Magnetization steps of spins 3/2 on an 11-site fragment of the square lattice

All 11 sites have spin s = 3/2. H = Σ J Sᵢ·Sⱼ over 12 bonds:
J = 1 on 1–3, 2–3, 2–5, 3–6, 4–5, 4–8, 5–6, 7–8, 7–10, 8–11, 9–10, 10–11
Bound the lowest energy E(S) of each total spin. With M the total Sᶻ, which M are provably the ground state's in H − hM?

Bounds on E(S) are rounded outwards (lower ones down, upper ones up), and the largest ε is rounded up. Gaps, steps and percentages come from the printed numbers.

The polarized state has E(33/2) = 12×2.25 = 27. A magnon Σ uᵢS⁻ᵢ lowers this by ε if εuᵢ = Σⱼ J sⱼ(uᵢ − uⱼ). Here Σⱼ J sⱼ is 1.5 on {1,9}, 3 on {2,4,6,7,11} and 4.5 on {3,5,8,10}, which leads to ε(ε − 3/2)(ε − 3)²(ε³ − 12ε² + 36ε − 27/4)(ε⁴ − (33/2)ε³ + 90ε² − (729/4)ε + 891/8) = 0. The largest ε is the top root of ε⁴ − (33/2)ε³ + 90ε² − (729/4)ε + 891/8, just under 7.3369. With each spin split into 2s spins 1/2, magnons are bosons whose hard cores and SᶻSᶻ repulsion (J > 0) only raise the energy, so E(33/2 − k) ≥ 27 − 7.3369k, and ε is the saturation field.

For S = 13/2, split H − 3.5M into solvable pieces, whose minima add up to a lower bound. S(A) sums the spins on the sites A, and a ⊗ b → c gives the sizes of two spins and of their sum. M′ is a piece's own M:
  0.6 S₄·S₅ − 0.75M′ is least at 3/2 ⊗ 3/2 → 1: 0.6×(−2.75) − 0.75×1 = −2.4; likewise S₄·S₈
  0.5 S₃·S(1,2) − 1.25M′ is least at 3/2 ⊗ 3 → 3/2: 0.5×(−6) − 1.25×(3/2) = −4.875; likewise S₃·S(1,6), S₁₀·S(7,9) and S₁₀·S(9,11)
  0.2 S₅·S(2,4) − 0.5M′ is least at 3/2 ⊗ 3 → 3/2: 0.2×(−6) − 0.5×(3/2) = −1.95; likewise S₅·S(4,6), S₈·S(4,7) and S₈·S(4,11)
  0.3 S₅·S(2,6) − 0.75M′ is least at 3/2 ⊗ 3 → 3/2: 0.3×(−6) − 0.75×(3/2) = −2.925; likewise S₈·S(7,11)
  0.5 S(2,6)·S(3,5) − M′ is least at 3 ⊗ 3 → 1: 0.5×(−11) − 1×1 = −6.5; likewise S(7,11)·S(8,10)
Bonds in several pieces get their full J: 2×0.5 = 1 on 1–3, 2–3; 0.5 + 0.3 + 0.2 = 1 on 2–5; 0.6 + 2×0.2 = 1 on 4–5 (and bonds equivalent by symmetry). The pieces' fields total 2×1.25 = 2.5 on 1, 9; 1.25 + 1 + 0.75 + 0.5 = 3.5 on 2, 6, 7, 11; 2×1.25 + 1 = 3.5 on 3, 10; 2×0.75 + 4×0.5 = 3.5 on 4; 1 + 2×0.75 + 2×0.5 = 3.5 on 5, 8. The field missing on single spins costs at most 2×1×(3/2) = 3. The sum is −2×2.4 − 4×4.875 − 4×1.95 − 2×2.925 − 2×6.5 − 3 = −53.95, so at M = S, E(S) ≥ −53.95 + 3.5S.

A moment bound minimizes ⟨H⟩ requiring only ⟨O†O⟩ ≥ 0 for spin polynomials O of a given degree (at degree 3, scalars and vectors on connected sites), and that S² acts as S(S+1) in the moments used. From degree 2 it also uses two facts about a sector's lowest state: ⟨[H, Sᵢ·Sⱼ×Sₖ]⟩ = 0, and ⟨[O, [H, O]]⟩ ≥ 0 for O = Σ c Sᵢ·Sⱼ. At S = 13/2 the sizes are 21 (<0.1 s), 442 (0.3 s) and 885 (0.7 s) moments. Certified bounds on E(S), with the pieces retuned for each S:
S | multiplets | magnons ≥ | pieces ≥ | degree 1 ≥ | degree 2 ≥ | degree 3 ≥ | trial ≤
31/2 | 10 | 19.663 | 19.363 | 1.695 | 19.439 | 19.661 | 19.664
29/2 | 55 | 12.326 | 11.727 | −4.965 | 12.375 | 12.584 | 12.617
27/2 | 220 | 4.989 | 4.457 | −11.164 | 5.793 | 6.037 | 6.136
25/2 | 704 | −2.348 | −2.397 | −16.906 | −0.314 | −0.043 | 0.043
23/2 | 1892 | −9.685 | −8.238 | −22.195 | −5.954 | −5.666 | −5.551
21/2 | 4400 | −17.022 | −13.785 | −27.034 | −11.129 | −10.836 | −10.725
19/2 | 9020 | −24.359 | −19.041 | −31.427 | −15.845 | −15.555 | −15.429
17/2 | 16,500 | −31.696 | −23.800 | −35.376 | −20.102 | −19.826 | −19.707
15/2 | 27,148 | −39.033 | −27.700 | −38.885 | −23.900 | −23.652 | −23.527
13/2 | 40,348 | −46.369 | −31.200 | −41.957 | −27.241 | −27.034 | −26.923
11/2 | 54,220 | −53.706 | −33.000 | −44.597 | −30.120 | −29.969 | −29.866
9/2 | 65,680 | −61.043 | −33.000 | −44.475 | −32.467 | −32.422 | −32.413
7/2 | 71,060 | −68.380 | −33.000 | −43.803 | −32.089 | −32.018 | −31.976
5/2 | 67,232 | −75.717 | −33.000 | −43.080 | −31.670 | −31.575 | −31.508
3/2 | 52,844 | −83.054 | −33.000 | −42.293 | −31.210 | −31.090 | −31.003
1/2 | 29,150 | −90.391 | −33.000 | −41.395 | −30.673 | −30.537 | −30.455

Relative to the spectrum's width, about 27 + 32.413 = 59.413, the worst gaps to the trial energies are 101% for magnons (at S = 1/2), 7.2% for pieces (at S = 13/2), 30% for degree 1 (at S = 31/2), 0.70% for degree 2 (at S = 19/2) and 0.21% for degree 3 (at S = 19/2).

M = S is lowest wherever its trial energy − hS is below the lower bound − hS′ of every other spin S′. That proves these steps below saturation:
  M = 9/2 between h = 0 and −29.969 + 32.413 = 2.444
  M = 11/2 between h = −29.866 + 32.422 = 2.556 and −27.034 + 29.866 = 2.832
  M = 13/2 between h = −26.923 + 29.969 = 3.046 and −23.652 + 26.923 = 3.271
  M = 15/2 between h = −23.527 + 27.034 = 3.507 and −19.826 + 23.527 = 3.701
  M = 17/2 between h = −19.707 + 23.652 = 3.945 and −15.555 + 19.707 = 4.152
  M = 19/2 between h = −15.429 + 19.826 = 4.397 and −10.836 + 15.429 = 4.593
  M = 21/2 between h = −10.725 + 15.555 = 4.83 and −5.666 + 10.725 = 5.059
  M = 23/2 between h = −5.551 + 10.836 = 5.285 and −0.043 + 5.551 = 5.508
  M = 25/2 between h = 0.043 + 5.666 = 5.709 and 6.037 − 0.043 = 5.994
  M = 27/2 between h = 6.136 + 0.043 = 6.179 and 12.584 − 6.136 = 6.448
  M = 29/2 between h = 12.617 − 6.037 = 6.58 and 19.663 − 12.617 = 7.046
  M = 31/2 between h = 19.664 − 12.584 = 7.08 and 27 − 19.664 = 7.336
The widest of these, at 3/11 of the full M, spans 33% of the saturation field. With the upper and lower bounds swapped, the same test shows that S = 1/2, 3/2, 5/2 and 7/2 are never lowest at any h ≥ 0. The graph is bipartite, so Lieb–Mattis gives S = 9/2 at h = 0 without any numerics.